The scattering parameter of the finite-range potential −ln(r)/r in two dimensions, |m| = 1, bounded by its Born series

In the continuum in two dimensions, H = −∇² + g v(r) (ħ = 1, mass ½), with v(r) = −ln(r)/r for r < 1 and v = 0 beyond. At zero energy and |m| = 1 the radial function R approaches r − a/r. How tightly do N Born terms confine a at g = 30 and g = −2.8, and what changes with |m| = 2?

Bounds are rounded outwards (lower ones down, upper ones up), as is the limit on the eigenvalues x, but coefficients in formulas go to the nearest. Percentages, except shares of μ, come from the printed numbers.

Expand R/r = Σ(−g)ⁿfₙ from the free solution f₀ = 1. Later orders are bounded and solve −fₙ₊₁″ − 3fₙ₊₁′/r = v fₙ with fₙ₊₁′(1) = −2fₙ₊₁(1). Then a = m₀g − m₁g² + m₂g³ − …, with mₙ = fₙ₊₁(1).

v f₀ = −ln(r)/r
f₁ = 1/2 − 4r/9 + r ln(r)/3
m₀ = 1/18 ≈ 0.05555556
v f₁ = −ln(r)/(2r) + 4 ln(r)/9 − ln²(r)/3
f₂ = 11/72 − 2r/9 + r ln(r)/6 + 5r²/64 − 17r² ln(r)/144 + r² ln²(r)/24
m₁ = 5/576 ≈ 0.008680556
v f₂ = −11 ln(r)/(72r) + 2 ln(r)/9 − ln²(r)/6 − 5r ln(r)/64 + 17r ln²(r)/144 − r ln³(r)/24
f₃ = 1183/31104 − 11r/162 + 11r ln(r)/216 + 5r²/128 − 17r² ln(r)/288 + r² ln²(r)/48 − 2293r³/303750 + 11167r³ ln(r)/648000 − 133r³ ln²(r)/10800 + r³ ln³(r)/360
m₂ = 5333/3240000 ≈ 0.001645988
m₃ = 28991/87480000, m₄ ≈ 0.00006819235, m₅ ≈ 0.00001415156, m₆ ≈ 2.946900×10⁻⁶

These are moments of a positive measure μ on the eigenvalues x of the Birman–Schwinger kernel K = √v (−∇²)⁻¹ √v, and a = ∫ g dμ/(1 + gx). Here Tr K = 1/2 = 0.5 and Tr K² = 1/18 ≈ 0.055556, which exceeds each x², so 0 < x < 1/4.2. For g > −4.2, Jensen's inequality for dμ shows that (g/18)/(1 + 5g/32) is below a for repulsion and above it for attraction. For x dμ it gives a ≤ g/18 − (5g²/576)/(1 + 5333g/28125). For (1 − 4.2x)dμ, whose mean is (m₁ − 4.2m₂)/(m₀ − 4.2m₁) = 9544/103125, it gives a ≥ 0.0312404g/(1 + 9544g/103125) + 0.0243152g/(1 + 5g/21). With m₀m₂ − m₁² = 30031/1866240000, m₀m₃ − m₁m₂ ≈ 4.1231×10⁻⁶ and m₁m₃ − m₂² ≈ 1.6747×10⁻⁷, the two-point Gauss rule sharpens the first formula to (g/18 + 0.00555419g²)/(1 + 207757g/810837 + 0.0104074g²). Decimals are shown rounded, while these formulas, the Born sums and the bounds use unrounded ones. The tables use such rules for N moments, fixing nodes at the ends of the range as needed (Radau, Lobatto), and gaps are relative to a as found by direct integration.

At g = 30 the series diverges, its radius being below m₀/m₁ ≈ 6.400:
N | Born sum | lower | upper | gap
1 | 1.667 | 0.204 | 1.67 | 382%
2 | −6.146 | 0.293 | 0.708 | 108%
3 | 38.30 | 0.337 | 0.499 | 42%
4 | −230.1 | 0.369 | 0.445 | 20%
5 | 1427 | 0.373 | 0.3940 | 5.5%
6 | −8890 | 0.3825 | 0.3912 | 2.3%
7 | 55560 | 0.3828 | 0.38465 | 0.48%
Direct integration (uncertified) gives 0.38401, so the upper bound has 80% of the slack at N = 4. The hard sphere's a ≤ 1 beats the upper bound up to N = 1.

At g = −2.8 the sector has no bound state, since 2.8 < 4.2:
N | Born sum | lower | upper | gap
1 | −0.1556 | −0.467 | −0.155 | 101%
2 | −0.2236 | −0.360 | −0.276 | 27%
3 | −0.2597 | −0.323 | −0.3006 | 7.3%
4 | −0.2801 | −0.3134 | −0.30758 | 1.9%
5 | −0.2918 | −0.30903 | −0.308159 | 0.28%
6 | −0.2987 | −0.30834 | −0.3082278 | 0.036%
7 | −0.3026 | −0.3082369 | −0.30823104 | 0.0019%
Direct integration (uncertified) gives −0.30823127, so the four-term sum misses by 9.1% and the Gauss rule by 0.21%.

With |m| = 2, R approaches r² − a/r², R/r² = Σ(−g)ⁿfₙ, f₀ = 1 and −fₙ₊₁″ − 5fₙ₊₁′/r = v fₙ with fₙ₊₁′(1) = −4fₙ₊₁(1):
v f₀ = −ln(r)/r
f₁ = 1/4 − 6r/25 + r ln(r)/5
m₀ = 1/100 = 0.01
v f₁ = −ln(r)/(4r) + 6 ln(r)/25 − ln²(r)/5
f₂ = 7/200 − 3r/50 + r ln(r)/20 + 137r²/5400 − 19r² ln(r)/450 + r² ln²(r)/60
m₁ = 1/2700 ≈ 0.0003703704
v f₂ = −7 ln(r)/(200r) + 3 ln(r)/50 − ln²(r)/20 − 137r ln(r)/5400 + 19r ln²(r)/450 − r ln³(r)/60
f₃ = 1427/388800 − 21r/2500 + 7r ln(r)/1000 + 137r²/21600 − 19r² ln(r)/1800 + r² ln²(r)/240 − 92993r³/58344300 + 22093r³ ln(r)/5556600 − 104r³ ln²(r)/33075 + r³ ln³(r)/1260
m₂ = 49253/2593080000 ≈ 0.00001899401
m₃ ≈ 1.110325×10⁻⁶
Now Tr K = 1/4 = 0.25 and Tr K² = 3/400 = 0.0075, so 0 < x < 1/11.5. For g > −11.5, 0.00825256g/(1 + 0.0264668g) + 0.00174744g/(1 + 2g/23) ≤ a ≤ g/100 − (g²/2700)/(1 + 49253g/960400). At g = 30 that is 0.1525 ≤ a ≤ 0.1687, around the integrated 0.1596, a gap of 10% instead of 42%. The Gauss rule (g/100 + 0.000400663g²)/(1 + 0.0771033g + 0.000956276g²) gives a ≥ 0.1582. Numerically, the largest x is 1/14.97 instead of 1/4.790, and its share of μ 32% instead of 64%.